Frustrating spins 1/2 and 5/2 on a square pyramid

Sites 1, 3, 4 have spin s = 1/2; sites 2, 5 have spin s = 5/2. H = Σ J Sᵢ·Sⱼ over 8 bonds:
J = 2 on 1–5, 3–5, 4–5
J = 1 on 2–5
J = x on 1–2, 1–4, 2–3, 3–4
As x rises from 0, bound the first point x* at which the ground state's total spin changes.

Bounds are rounded outwards (lower ones down, upper ones up), and the intercepts and slopes of the states' lines are rounded up. Percentages come from the printed bounds.

Write H = A + xB. For x ≤ 0, Lieb–Mattis applies to the sublattices {1,2,3,4} and {5}, of spins 3×1/2 + 5/2 = 4 and 5/2, so S = 3/2. Let E be the lowest energy with S = 3/2, and F that of the other 6 sectors. Certified diagonalization (<0.1 s) gives, at x = 0:
S | multiplets | energy ≥ | slope ⟨B⟩ ≤
1/2 | 6 | −13.079 | 0.277
3/2 | 8 | −17.373 | 2.918
5/2 | 8 | −14.208 | 2.788
7/2 | 8 | −9.680 | 2.636
9/2 | 7 | −3.636 | 2.577
The 2 sectors left out have energy ≥ 4.127.

Split B into solvable pieces, with S(…) summing spins:
  S(1,3)·S(2,4) ≥ −1×(3 + 1) = −4
So B ≥ −4. By Weyl, F ≥ −14.208 − 4x while E's state at x = 0 gives E ≤ −17.372 + 2.918x, so x* ≥ 3.164/6.918 ≥ 0.457.

E and F are concave, so they lie above their chords and below their states' lines ⟨A⟩ + x⟨B⟩. The spin holds while one of E's lines is under F's chords, and has changed once one of F's lines is under E's chords. A coarse scan first finds the spin changed at x = 1.5, so start there.
x = 1.5: E ≥ −13.715 with line −14.121 + 0.272x, and F ≥ −14.243 (S = 1/2) with line −12.326 − 1.277x.
  −17.372 + 2.918x minus F's chord is −3.164 at 0 and 1.248 at 1.5, so x* ≥ 1.5×3.164/4.412 ≥ 1.07.
  −12.326 − 1.277x minus E's chord is 5.047 at 0 and −0.5265 at 1.5, so x* ≤ 1.5×5.047/5.5735 ≤ 1.36.
x = 1.2: E ≥ −14.106 with line −16.591 + 2.073x, and F ≥ −13.892 (S = 1/2) with line −12.589 − 1.085x.
  [0, 1.2] is safe: at worst, at 1.2, −14.103 < −13.892.
  −16.591 + 2.073x minus F's chord is −0.2114 at 1.2 and 0.7615 at 1.5, so x* ≥ 1.2 + 0.3×0.2114/0.9729 ≥ 1.265.
  −12.589 − 1.085x minus E's chord is 0.215 at 1.2 and −0.5015 at 1.5, so x* ≤ 1.2 + 0.3×0.215/0.7165 ≤ 1.291.
x = 1.3: E ≥ −13.9173 with line −16.0665 + 1.6533x, and F ≥ −14.0027 (S = 1/2) with line −12.5253 − 1.1363x.
  −16.0665 + 1.6533x minus F's chord is −0.19054 at 1.2 and 0.08549 at 1.3, so x* ≥ 1.2 + 0.1×0.19054/0.27603 ≥ 1.2690.
  −12.5253 − 1.1363x minus E's chord is 0.21714 at 1.2 and −0.08519 at 1.3, so x* ≤ 1.2 + 0.1×0.21714/0.30233 ≤ 1.2719.

So 1.2690 ≤ x* ≤ 1.2719. The width is 0.23% of the lower end, and Weyl's bound reached 36% of that end. To first order in x, S = 1/2 would cross at (−13.079 + 17.373)/(2.918 − 0.277) ≈ 1.63. Classical spins start to cant near 1.03. Further diagonalization finds a ground state with S = 1/2 at x = 1.28, 1.5, 2, 3, 5 and 10.